Beyond T2 with three-electron density matrices: cyclobutenedione (C₄H₂O₂) with C1–C4 at 1.9 Å, (8e, 8o)

The model geometry is planar C2v, with these bond lengths in Å: C1–O1, C4–O2 1.19; C1–C2, C3–C4 1.49; C1–C4 1.55; C2–C3 1.35; C2–H1, C3–H2 1.07. Angles: O1–C1–C2 136°, H1–C2–C1 132°. From there C1–C4 is set to 1.9 Å, with the other exactly given coordinates fixed. H is the Coulomb Hamiltonian of 8 electrons in the 8 natural orbitals of a ¹A₁ CASSCF/6-31G solution, with 17 inner orbitals (9 a₁, 8 b₂) kept full. This finite model is defined by its integrals in double precision, and its lower bounds say nothing about the continuum.

Orbitals (C2v labels; main atomic weights):
1 (b₁): π(C–O, C–C); C1/C4 2p 39%, C2/C3 2p 35%
2 (a₁): σ(C1–C4); C1/C4 2p 65%, C1/C4 2s 24%
3 (a₂): π(C–O); O 2p 63%, C1/C4 2p 35%
4 (b₁): π(C2–C3); C2/C3 2p 58%, O 2p 38%
5 (a₂): π*(C2–C3); C2/C3 2p 53%, C1/C4 2p 24%
6 (b₁): π*(C–O); C1/C4 2p 56%, O 2p 35%
7 (b₂): σ*(C1–C4); C1/C4 2p 56%, C1/C4 2s 29%
8 (a₂): π*(C–O, C–C); C2/C3 2p 45%, C1/C4 2p 40%

The determinant Φ with occupations |22220000⟩ lies at −302.1064 hartree. E is H's lowest singlet eigenvalue, in millihartree (mEh) from there, and −E will be called the correlation energy. How much of the gap that the two-electron conditions leave do the four three-electron conditions close, and which of them matter?

Energy bounds are rounded outwards (lower ones down, upper ones up). The gaps and percentages that follow come from the printed numbers, except the last sentence's shares, which are rounded to add up to 100%.

⟨H⟩ is linear in the one- and two-electron density matrices (the moments), so its minimum under conditions that every state obeys is a lower bound, here certified in interval arithmetic. The minimizing moments are called the optimum. With annihilators a, occupations n = a†a and their total N, ⟨B†B⟩ ≥ 0 for any linear combination B of monomials aa (D), a†a† (Q) or a†a (G). For aaa (T1) or a†aa (T2), the three-electron terms cancel in ⟨B†B + BB†⟩ ≥ 0. The moments are spin-invariant, and obey the sum rules ⟨X(N − 8)⟩ = ⟨XS_z⟩ = 0 for X = 1 or a†a.

Full CI (480 ¹A₁ functions) gives a state Ψ with the leading weights |22220000⟩ 0.842, |20220020⟩ 0.027, |22202000⟩ 0.020, |22111100⟩ 0.017, |12211001⟩ 0.016, |22020200⟩ 0.0087. Ψ proves E ≤ −141.1625 and is numerically exact, so a lower bound's gap to that is its own slack. With two-electron moments alone:
conditions | E ≥ | gap | gap over −E | seconds
DQG | −154.68 | 13.5175 | 9.6% | 0.2
DQG+T1 | −145.29 | 4.1275 | 2.9% | 0.6
DQG+T1+T2 | −141.581 | 0.4185 | 0.30% | 2.8

T1 and T2 each ask only that a sum of two squares be positive. With three-electron moments as further unknowns, each square can be held positive alone: ⟨B†B⟩ ≥ 0 for B of type aaa (D3) and a†a†a† (Q3), which add up to T1, and a†aa (E3) and a†a†a (F3), which add up to T2. The sum rules, now also with X = a†a†aa, tie the 56 electron triples to the 28 pairs. The unknowns grow from 334 to 4,418, and the new conditions are matrices of these sizes, by spatial symmetry.
operators | a₁ | a₂ | b₁ | b₂
D3, Q3, spin 1/2 | 37 | 47 | 47 | 37
D3, Q3, spin 3/2 | 15 | 13 | 13 | 15
E3, F3, spin 1/2 | 112 | 144 | 144 | 112
E3, F3, spin 3/2 | 52 | 60 | 60 | 52

Each line below adds some of them to DQG+T1+T2. An eigenvalue is the least value of a condition's mean square over B with coefficients of norm 1, and the last column has those below −10⁻⁵ of the conditions left out, at the optimum found. That optimum is uncertified. Its three-electron moments do not enter ⟨H⟩ and need not be unique, so one violated inequality can sometimes be mended at no cost, even where the whole condition cannot.
added | E ≥ | gap over −E | share of the DQG+T1+T2 gap closed | seconds | eigenvalues
D3 and Q3 | −141.580 | 0.30% | 0.2% | 75 | E3 −0.0042, F3 −0.0044
E3 | −141.3521 | 0.13% | 55% | 74 | D3 −0.00005, Q3 −0.0041, F3 −0.0062
F3 | −141.399 | 0.17% | 43% | 76 | D3 −0.0031, Q3 −0.00006, E3 −0.0045
E3 and F3 | −141.2289 | 0.047% | 84% | 74 | D3 −0.00003, Q3 −0.00002
all four | −141.2277 | 0.046% | 84% | 81 | –

With D3 and Q3, the optimum violates F3, for example on orbitals 2 [σ(C1–C4)], 3 [π(C–O)] and 7 [σ*(C1–C4)]. Take B₁ = a†₃↑a†₇↑a₂↓ and B₂ = a†₂↑a†₃↑a₇↓.
rounded mean of | Ψ | optimum
B₁†B₁ = n₂↓(1−n₃↑)(1−n₇↑) = n₂↓ − n₂↓n₃↑ − n₂↓n₇↑ + n₂↓n₃↑n₇↑ | 0.0399 | 0.0400
B₂†B₂ = (1−n₂↑)(1−n₃↑)n₇↓ | 0.0014 | 0.0011
B₁†B₂ = (1−n₃↑)a†₂↑a†₂↓a₇↓a₇↑ | −0.0072 | −0.0081
In the last column the cross term's size exceeds the Cauchy–Schwarz limit √(0.0400×0.0011) = 0.0066. For B = B₁ + 4B₂, ⟨B†B⟩ = 0.0400 + 16×0.0011 − 8×0.0081 = −0.0072, against 0.0047 in Ψ. T2 lets this pass, because the optimum's ⟨BB†⟩ is about 13, which makes up for it. Imposing this 2×2 block alone gains next to nothing.

With E3, the optimum violates F3, for example on orbitals 1 [π(C–O, C–C)], 2 [σ(C1–C4)] and 3 [π(C–O)]. Take B₁ = a†₁↑a†₃↑a₂↓ and B₂ = a†₁↑a†₂↑a₃↓.
rounded mean of | Ψ | optimum
B₁†B₁ = (1−n₁↑)n₂↓(1−n₃↑) = n₂↓ − n₁↑n₂↓ − n₂↓n₃↑ + n₁↑n₂↓n₃↑ | 0.0012 | 0.0011
B₂†B₂ = (1−n₁↑)(1−n₂↑)n₃↓ | 0.0009 | 0.0009
B₁†B₂ = −(1−n₁↑)a†₂↑a†₂↓a₃↓a₃↑ | −0.0001 | −0.0026
In the last column the cross term's size exceeds the Cauchy–Schwarz limit √(0.0011×0.0009) = 0.0010. For B = B₁ + B₂, ⟨B†B⟩ = 0.0011 + 0.0009 − 2×0.0026 = −0.0032, against 0.0019 in Ψ. T2 lets this pass, because the optimum's ⟨BB†⟩ is about 0.060, which makes up for it. Imposing this 2×2 block alone gives E ≥ −141.3518, closing 0.2% of the gap of that rung.

With F3, the optimum violates E3, for example on orbitals 6 [π*(C–O)], 7 [σ*(C1–C4)] and 8 [π*(C–O, C–C)]. Take B₁ = a†₈↓a₇↑a₆↑ and B₂ = a†₇↓a₈↑a₆↑.
rounded mean of | Ψ | optimum
B₁†B₁ = n₆↑n₇↑(1−n₈↓) = n₆↑n₇↑ − n₆↑n₇↑n₈↓ | 0.0012 | 0.0010
B₂†B₂ = n₆↑(1−n₇↓)n₈↑ | 0.0012 | 0.0009
B₁†B₂ = −n₆↑a†₇↑a†₇↓a₈↓a₈↑ | −0.0001 | −0.0019
In the last column the cross term's size exceeds the Cauchy–Schwarz limit √(0.0010×0.0009) = 0.0009. For B = B₁ + B₂, ⟨B†B⟩ = 0.0010 + 0.0009 − 2×0.0019 = −0.0019, against 0.0022 in Ψ. T2 lets this pass, because the optimum's ⟨BB†⟩ is about 0.051, which makes up for it. Imposing this 2×2 block alone gains next to nothing.

The optima can be compared with Ψ. In this selection, n with no arrow counts both spins, and S is an orbital's spin.
rounded mean of | Ψ | all four | DQG+T1+T2 | DQG
n₁ | 1.936 | 1.936 | 1.936 | 1.933
n₂ | 1.930 | 1.930 | 1.929 | 1.916
n₃ | 1.915 | 1.915 | 1.914 | 1.907
n₄ | 1.885 | 1.884 | 1.883 | 1.873
n₅ | 0.122 | 0.122 | 0.123 | 0.128
n₆ | 0.087 | 0.087 | 0.088 | 0.098
n₇ | 0.069 | 0.070 | 0.070 | 0.083
n₈ | 0.056 | 0.056 | 0.056 | 0.061
a†₇↑a†₇↓a₂↓a₂↑ | −0.172 | −0.172 | −0.172 | −0.175
a†₅↑a†₅↓a₄↓a₄↑ | −0.141 | −0.141 | −0.141 | −0.131
a†₆↑a†₆↓a₃↓a₃↑ | −0.098 | −0.097 | −0.097 | −0.087
S₅·S₆ | −0.019 | −0.019 | −0.019 | −0.016
S₅·S₈ | −0.018 | −0.018 | −0.018 | −0.014

So −141.2277 ≤ E ≤ −141.1625. The three-electron conditions divide the gap by about 0.4185/0.0652 = 6.4, for 29 times the run time. What is left is the sum of the certificate's squares in Ψ. In the one found, before rounding, E3 holds 50%, F3 holds 46% and the others 4%.